A donor in a parabolic wire

The confinement has ω_x = 0.75 and ω_y = 0.75. In effective atomic units and without spin, H = ½p² + (9/32)x² + (9/32)y² − 1/r. Enclose E, the second level with L_z = m = 1 and odd parity under z → −z, in the 3D continuum.

Bounds, including intermediate ones, are rounded outwards (lower ones down, upper ones up). Gaps and percentages come from the printed numbers.

Expanded, H = H₀ − 1/r with H₀ = ½p² + (9/32)ρ², where ρ² = x² + y². Its transverse frequency is 0.75. Its spectrum in the sector starts at E₀ = 2·0.75 = 1.5.

Dropping the harmonic terms leaves the Coulomb level n = 4, so E ≥ −1/32. The tangent (9/32)ρ² ≥ 0.74906 − 0.49875/ρ² turns |m| = 1 into 0.05 and n into 3.05, so E ≥ 0.69531. Giving 0.095p² to the attraction puts its level n = 4 at −0.03125/0.19. Then H₀ − 0.095p² starts at 1.5·√0.81 ≥ 1.35000. Together, E ≥ 1.18552.

To prove E ≥ ε, show that H − ε has at most one negative eigenvalue. For a share t of the kinetic energy, write H − ε = [t(p² + λ²)/2 − 1/r] + W. The bracket is diagonal in the Sturmians, which are Coulomb functions with the common exponent λ and ⟨1/r⟩ = 1. Its entries are tλn − 1, with n = radial nodes + ℓ + 1, so only the first few are negative. If W ≥ 0, then W ≥ WP(PWP)⁻¹PW for any projector P (Aronszajn), and with P on a few Sturmians that leaves a finite matrix. For one function φ, with w = ⟨s, Wφ⟩ on each Sturmian s, the determinant changes sign, so that one negative eigenvalue is lifted, if ⟨φ, Wφ⟩ + Σw²/(tλn − 1) < 0. Sturmians left out of a table have w = 0.

Take t = 0.12, λ = 1.8 and ε = 1.21. Then H₀ − 0.06p² starts at 1.5·√0.88 ≥ 1.4071. That is at least ε + tλ²/2 = 1.4044, so W ≥ 0. For the single Sturmian φ with nℓ = 4d,
  Wφ = [6.336/r − 2.83 + (9/32)ρ²]φ.
The table has each operator's element between s and φ at λ = 1. By scaling, w is their sum with the weights −2.83/1.8 ≈ −1.5722 and 0.28125/1.8³ ≈ 0.048225, plus 6.336 for s = φ.
s (nℓ) | overlap | ρ² | w | tλn − 1 | w²/(tλn − 1)
3d | −√6/2 | −12√6 | 0.5080 | −0.352 | −0.7331
4d | 4 | 72 | 3.519 | −0.136 | −91.05
5d | −√14/2 | −144√14/7 | −0.7706 | 0.08 | 7.423
5g | 0 | 50√21/7 | 1.579 | 0.08 | 31.17
6d | 0 | 60√21/7 | 1.894 | 0.296 | 12.12
6g | 0 | −16√210/7 | −1.597 | 0.296 | 8.616
7d | 0 | −12√21/7 | −0.3788 | 0.512 | 0.2803
7g | 0 | 2√1155/7 | 0.4683 | 0.512 | 0.4283
The last column and ⟨φ, Wφ⟩ = 3.519 add up to −28 < 0. That lifts one of the two negative eigenvalues, so E ≥ 1.21.

Now P takes all Sturmians with n ≤ N. The upper bound is Rayleigh–Ritz's in the same shells, with its own λ, and both are checked in interval arithmetic.
N | functions | λ | t | lower | upper | gap/binding | seconds, given λ
4 | 2 | 1.6 | 0.13 | 1.23 | 3.2 | 23 | 0.01
5 | 4 | 1.3 | 0.15 | 1.25 | 2.31 | 13 | 0.02
7 | 9 | 1.5 | 0.097 | 1.30 | 1.87 | 6.8 | 0.02
9 | 16 | 1.5 | 0.081 | 1.346 | 1.68 | 4.0 | 0.02
12 | 30 | 2 | 0.045 | 1.375 | 1.58 | 2.4 | 0.02
16 | 56 | 2.5 | 0.028 | 1.391 | 1.484 | 1.1 | 0.03
22 | 110 | 2 | 0.037 | 1.397 | 1.439 | 0.50 | 0.05
30 | 210 | 2.5 | 0.024 | 1.4068 | 1.4213 | 0.17 | 0.1
42 | 420 | 2.5 | 0.022 | 1.4134 | 1.41652 | 0.037 | 0.3
53 | 676 | 3 | 0.016 | 1.41554 | 1.41602 | 0.0057 | 1
The binding energy obeys 0.08398 ≤ E₀ − E ≤ 0.08446, and relative gaps use its lower end. The earlier lower bounds fall short of the best upper one by 1720% (free atom), 858% (tangent), 274% (shared kinetic energy) and 245% (one-function projection).

Keeping only the lowest angular momenta, at N = 30 and the same λ, with t searched afresh:
max ℓ | its weight in ψ at N = 53 (uncertified) | lower | upper
2 | 0.1034 | 1.21 | 2.7
4 | 0.0924 | 1.29 | 2.09
6 | 0.1483 | 1.332 | 1.80
8 | 0.1665 | 1.360 | 1.65
10 | 0.1474 | 1.375 | 1.57

The best Ritz function's moments (uncertified) are ⟨1/r⟩ ≈ 0.146, ⟨ρ²⟩ ≈ 2.65 and ⟨z²⟩ ≈ 87.2.

Other levels, bounded the same way:
sector | level | lower | upper | level − E ≥ | ≤
m = 0, even in z | 1 | −0.185359 | −0.185356 | −1.601379 | −1.600896
m = 0, odd in z | 1 | 0.468099 | 0.468100 | −0.947921 | −0.947440
m = 1, even in z | 1 | 0.964654 | 0.964655 | −0.451366 | −0.450885
m = 1, odd in z | 1 | 1.271139 | 1.271140 | −0.144881 | −0.144400

Varying a factor on the confining frequencies:
factor | E₀ | binding at least | at most
0.3 | 0.45 | 0.069944 | 0.069954
0.7 | 1.05 | 0.07980 | 0.08060
1 | 1.5 | 0.08398 | 0.08446